Bounds on the spin states of ions of spin 1/2 and 1 joined by a ligand at 120°

The cluster has five orbitals and seven electrons, with model parameters in eV:
- ion A: orbital d₁ at ε = −1; U = 4
- ligand L: orbitals x and y at ε = −6; U = 3, J = 0.6
- ion B: orbitals d₁ and d₂ at ε = −3.4; U = 4, J = 0.8
Each atom has Σ εᵢnᵢ + U Σ nᵢ↑nᵢ↓, plus Kanamori's (U − 5J/2)nᵢnⱼ − 2J Sᵢ·Sⱼ + J(c†ᵢ↑c†ᵢ↓cⱼ↓cⱼ↑ + h.c.) for each pair of its orbitals. The hopping −t Σσ (c†ᵢσ cⱼσ + h.c.) has t = 1.3 for A(d₁)–L(x); t = −1.3 for B(d₁)–L(x); t = 0.75 for A(d₁)–L(y) and B(d₁)–L(y).

E(S) is this finite model's lowest energy with total spin S, measured from −18.2 eV, the rounded minimum without hopping. Which spin is lowest, and how much of the Hilbert space does a proof need?

Bounds are rounded outwards (lower ones down, upper ones up, after a tiny safety margin that can shift even round values). Unless stated otherwise, differences and percentages come from the printed numbers.

Write n(s) for an atom with n electrons and spin s. The atomic multiplets used below are
- A: 0(0) at 0; 1(1/2) at −1; 2(0) at 2
- L: 2(1) at −10.8; 2(0) at −9.6 and −8.4; 3(1/2) at −12; 4(0) at −12
- B: 1(1/2) at −3.4; 2(1) at −5.2; 2(0) at −3.6; 3(1/2) at −2.2

Sort the states of spin S into classes by the multiplet on each atom. If a state's parts have lengths xₖ, then ⟨H⟩ ≥ Σ fₖxₖ² − 2Σ τₖₗxₖxₗ, where fₖ is class k's atomic energy and τₖₗ, for l < k, is the norm of the hopping between two classes. So this comparison matrix's lowest eigenvalue bounds E(S) from below. H also conserves the parity of the electron count in each of {A(d₁), L(x), L(y), B(d₁)} and B(d₂), so each parity sector can have its own matrix, and E(S) is at least the least of their bounds. Numerically a lowest state lies in (even, odd) for S = 1/2 and 3/2. There the matrix has 10 classes for S = 1/2 and four classes for S = 3/2.

class | A L B | f | τ to earlier rows, S = 1/2 | τ to earlier rows, S = 3/2 | x² at the bound, S = 1/2 | true weight
1 | 1(1/2) 4(0) 2(1) | 0 | – | – | 0.462 | 0.709
2 | 1(1/2) 4(0) 2(0) | 1.6 | – | no such state | 0.075 | 0.0006
3 | 1(1/2) 3(1/2) 3(1/2) | 3 | 1.50 to 1, 1.50 to 2 | 1.50 to 1 | 0.239 | 0.133
4 | 2(0) 3(1/2) 2(1) | 3 | 1.50 to 1 | 1.50 to 1 | 0.115 | 0.128
5 | 0(0) 4(0) 3(1/2) | 4 | 2.12 to 3 | no such state | 0.032 | 0.007
6 | 2(0) 3(1/2) 2(0) | 4.6 | 1.50 to 2 | no such state | 0.019 | 0.0009
7 | 2(0) 4(0) 1(1/2) | 4.8 | 1.84 to 4, 1.06 to 6 | no such state | 0.013 | 0.005
8 | 2(0) 2(1) 3(1/2) | 7.2 | 1.50 to 3, 0.750 to 4, 1.30 to 6 | 1.50 to 3, 1.50 to 4 | 0.017 | 0.003
9 | 2(0) 2(0) 3(1/2) | 8.4 | 1.50 to 3, 1.30 to 4, 0.750 to 6 | no such state | 0.016 | 0.010
10 | 2(0) 2(0) 3(1/2) | 9.6 | 1.50 to 3, 1.30 to 4, 0.750 to 6 | no such state | 0.012 | 0.003

With their entries unrounded, the matrices' lowest eigenvalues are at least −1.828 and −1.222. Next, keep all states below a cut in f. Alone they give an upper bound. Keeping their coupling to the rest, whose own block is replaced by floors from its comparison matrix, gives a lower bound. For S = 1/2 the cuts keep 1, 3, 22 and 35 of 40 states. The last row is a verified diagonalization, and the others took 0.08 s in all.

method | E(1/2) | E(3/2)
classes by charge alone | ≥ −2.161 | ≥ −1.251
classes by multiplet | ≥ −2.241 | ≥ −1.251
classes by multiplet and parity | ≥ −1.828 | ≥ −1.222
cut at 1 eV | [−1.828, 0.001] | [−1.222, 0.001]
cut at 3 eV | [−1.828, 0.001] | [−1.222, 0.001]
cut at 6 eV | [−1.278, −1.138] | [−1.193, −1.099]
cut at 10 eV | [−1.278, −1.277] | [−1.193, −1.192]
all states | [−1.2772, −1.2771] | [−1.1928, −1.1927]

For S = 1/2 the multiplet bound in the sector shown misses the last row's upper end by 0.5509 eV, or 43% of |E(1/2)|, which measures the gain from hopping. Making the true state's couplings between classes all negative accounts for 0.3% of the unrounded slack; that part is interference around loops of classes. Finer classes needn't help: for S = 1/2, splitting the charge classes by multiplet lowers the bound. The ground state is a doublet, and the quartet is 84.3 to 84.5 meV higher. Given its upper bound, the rows down to classes by charge alone already exclude the other spin shown.

With every hopping scaled, the bound by multiplet and parity and a numerical eigenvector give these brackets.

factor | E(1/2) | E(3/2) | width/|E(1/2)|
0.25 | [−0.0965, −0.0925] | [−0.09221, −0.09192] | 4.3%
0.5 | [−0.415, −0.356] | [−0.3517, −0.3481] | 17%
1.5 | [−3.860, −2.549] | [−2.359, −2.283] | 51%
2 | [−6.590, −4.129] | [−3.630, −3.499] | 60%